Gap of a deformed AKLT model on a decorated honeycomb lattice

Put a spin 3/2 on each vertex of degree 3 of the honeycomb lattice (the hubs), and 2 spins 1 along each edge. Ω is the valence-bond state with one spin-½ singlet on each bond, and with its amplitudes multiplied by √6/2 for each spin 1 in the state Sᶻ = 0. H sums, over neighbouring pairs, the projector on their states that never occur in Ω, which is its unique ground state. Bound the gap Δ on all large tori.

All bounds and ranges are rounded outwards (lower limits down, upper ones up). The percentage width comes from the printed bounds.

A star is a hub with ℓ sites on each leg. Its zero-energy states are labelled by a free spin ½ at the end of each leg. Their Gram matrix is the hub's symmetrizer, with each site multiplying its leg's σᶻ by −1/7 and σˣ, σʸ by −3/7. Normalized to mean 1, it has the eigenvalues
ℓ = 1: 128/147 (×4), 50/49 (×2), 26/21 (×2)
ℓ = 2: 7040/7203 (×4), 2402/2401 (×2), 7526/7203 (×2)

Neighbouring stars share 2ℓ − 2 sites. Let δ be the cosine of the least nonzero angle between their zero-energy spaces, which such Gram matrices determine. The projectors P on the stars' excited states obey {P,P′} ≥ −δ(P + P′), and other pairs commute. So ΣP has a gap of at least 1 − 3δ:
ℓ | shared sites b | (3/7)ᵇ, for comparison | δ ≤ | 1 − 3δ ≥ | seconds, including any work on the star's gap below
2 | 2 | 0.184 | 0.187 | 0.439 | 0.6

The star with ℓ = 1 can be diagonalized. Its lowest sectors:
Sᶻ | states | zero modes | next level ≥
1/2 | 22 | 3 | 0.2043
3/2 | 17 | 1 | 0.263
5/2 | 10 | 0 | 0.3982
7/2 | 4 | 0 | 1.3846
Longer legs are glued on one at a time, each sharing one site with the star. Parts with gaps e and e′, whose zero-energy spaces meet at cosine d, have a joint gap of at least [e + e′ − √((e − e′)² + 4ee′d²)]/2. A star's terms add up to at least eP, and no bond lies in more than two stars, so H ≥ (e/2)ΣP.
For ℓ = 2, a leg has e′ ≥ 0.9999. The steps have d ≤ 0.51, 0.485, 0.467 and leave e ≥ 0.142, 0.104, 0.0793, whereas diagonalizing that star gives 0.27. So Δ ≥ 0.27 × 0.439/2 ≥ 0.0592.

Upper bound. Act on Ω with Σ(−1)ⁱuᵢOᵢ over the spins 1 of one edge, which by symmetry gives a state orthogonal to it. On that edge and its two hubs, Ω is an unknown mixture within 9 zero-energy states, so the trial energy lies between the extreme eigenvalues of a problem of that size:
O | u | trial energy
Sᶻ | 1, 1 | 0.5 to 0.752
S⁺ | 1, 1 | 0.315 to 0.604

So the model is gapped, with 0.0592 ≤ Δ ≤ 0.604, a width of 90% of the upper bound.